Do 6dπ and 6fπ cross in LiHe⁴⁺?

An electron in ℝ³ has H = −½Δ − 3/r_A − 2/r_B in atomic units, with A and B fixed R apart. In ξ = (r_A+r_B)/R and η = (r_B−r_A)/R, the level 6dπ has axial angular momentum m = 1, 3 nodes in ξ and one node in η, and 6fπ has m = 1, 2 nodes in ξ and 2 nodes in η (the names are those of the united atom). Are their energies E(R) ever equal?

Bounds are rounded outwards (lower ones down, upper ones up). The column "apart by at least" and the percentage come from the printed bounds.

6dπ starts from charge 5's 6d as −25/72 − 0.006614R². 5pπ and 6dπ never cross, so at large R they end at −9/50 (n = 5 on A) and −1/8 (n = 6 on A), 6dπ with parabolic numbers n₁ = 3, n₂ = 1. There it is about −1/8 − 2/R + 12/R².
6fπ starts from charge 5's 6f as −25/72 − 0.003307R². 4pπ, 5dπ and 6fπ never cross, so at large R they end at −9/32 (n = 4 on A), −9/50 (n = 5 on A) and −1/8 (n = 4 on B) (in a tie B's state is lower, as it feels the larger neighbour), 6fπ with parabolic numbers n₁ = 2, n₂ = 0. There it is about −1/8 − 3/R + 18/R².
These series put 6dπ lower at small R and 6fπ lower at large R.

With E = −2p²/R², 2r_Ar_B(H−E) is the sum of X = −∂(ξ²−1)∂ + 1/(ξ²−1) + p²(ξ²−1) − 5Rξ on ξ > 1 and Y = −∂(1−η²)∂ + 1/(1−η²) + p²(1−η²) − Rη on |η| < 1. 6dπ pairs X's fourth eigenvalue α with Y's second β, and 6fπ the third with the third. As α + β grows with p and vanishes at the level, a level is above a trial energy exactly when its α + β > 0 there. On Laguerre and Legendre series, X and Y are diagonal plus a sum of squares. Dropping the squares beyond a cut gives exact floors under α and β, and zeroing the coefficients beyond it gives ceilings.
At R = 0.8 and p = 0.3345, 6dπ has α ≤ −6.086 and β ≤ 6.072, so α + β ≤ −0.014; 6fπ has α ≥ −12.05 and β ≥ 12.06, so α + β ≥ 0.01. So 6dπ < −2(0.3345/0.8)² < 6fπ.
At R = 1.3 and p = 0.545, 6dπ has α ≥ −6.15 and β ≥ 6.19, so α + β ≥ 0.04; 6fπ has α ≤ −12.24 and β ≤ 12.18, so α + β ≤ −0.06. So 6fπ < −2(0.545/1.3)² < 6dπ.
Hence they cross between 0.8 and 1.3. At 1.3, cuts at N Laguerre and L Legendre terms give:
N | L | 6fπ | 6dπ | apart by at least | time
7 | 4 | [−0.420, −0.352] | [−0.496, −0.350] | overlap | 8 ms
8 | 4 | [−0.395, −0.352] | [−0.461, −0.350] | overlap | 9 ms
10 | 4 | [−0.356, −0.352] | [−0.407, −0.350] | overlap | 8 ms
12 | 4 | [−0.356, −0.352] | [−0.366, −0.350] | overlap | 10 ms
15 | 4 | [−0.3553, −0.3526] | [−0.3505, −0.3504] | 0.0021 | 10 ms
15 | 6 | [−0.35271, −0.35270] | [−0.35047, −0.35046] | 0.00223 | 10 ms

Bisecting [0.8, 1.3], with cuts that enclose each level to 1/30 of their difference before rounding:
R | 6dπ | 6fπ | lower | N, L (each the larger of the two levels')
1 | [−0.350548, −0.350547] | [−0.350514, −0.350513] | 6dπ | 17, 6
1.2 | [−0.3507, −0.3506] | [−0.3520, −0.3519] | 6fπ | 14, 5
1.1 | [−0.35068, −0.35065] | [−0.35120, −0.35119] | 6fπ | 15, 5
1.05 | [−0.35062, −0.35061] | [−0.35086, −0.35084] | 6fπ | 16, 5
1.02 | [−0.350579, −0.350578] | [−0.350645, −0.350644] | 6fπ | 16, 6
1.01 | [−0.350564, −0.350563] | [−0.350579, −0.350578] | 6fπ | 17, 6
1.005 | [−0.3505558, −0.3505556] | [−0.3505459, −0.3505458] | 6dπ | 17, 6
1.008 | [−0.3505607, −0.3505605] | [−0.3505655, −0.3505654] | 6fπ | 17, 6
A crossing lies in [1.005, 1.008], a range of 0.30%. The product RE falls as R grows, by the virial theorem, so the energy there is between 1.008×(−0.35057)/1.005 ≥ −0.3517 and 1.005×(−0.35055)/1.008 ≤ −0.3495, using long cuts for 6dπ's floor at 1.008 and its ceiling at 1.005.

There, uncertified, 6dπ has kinetic energy 0.3522, ⟨ξ⟩ = 6.30 and ⟨η⟩ = −0.02 in its eigenfunctions of X and Y, and 6fπ has 0.3571, 8.22 and −0.02, so the slopes differ by 0.0049/1.01 ≈ 0.0049. Both have m = 1, yet the non-crossing rule fails, because α is a further conserved quantity: about −6.11 for 6dπ and −12.1 for 6fπ.

Since RE falls, on a stretch [x, y] the difference 6dπ − 6fπ is at least (y × 6dπ's floor at y − x × 6fπ's ceiling at x)/y:
on [2.38, 2.5], (2.38×0.362 − 2.5×0.341)/2.5 ≥ 0.00362;
on [2.28, 2.38], (2.28×0.361 − 2.38×0.342)/2.38 ≥ 0.00383;
on [2.191, 2.28], (2.191×0.36 − 2.28×0.343)/2.28 ≥ 0.00294;
on [2.114, 2.191], (2.114×0.359 − 2.191×0.344)/2.191 ≥ 0.00238;
on [2.046, 2.114], (2.046×0.359 − 2.114×0.345)/2.114 ≥ 0.00245;
on [1.986, 2.046], (1.986×0.358 − 2.046×0.346)/2.046 ≥ 0.00150;
on [1.932, 1.986], (1.932×0.358 − 1.986×0.346)/1.986 ≥ 0.00226;
on [1.3, 1.3061], (1.3×0.3527 − 1.3061×0.3505)/1.3061 ≥ 0.000552.
With 35 more such stretches, not shown, that excludes a crossing from 1.3 to 2.5.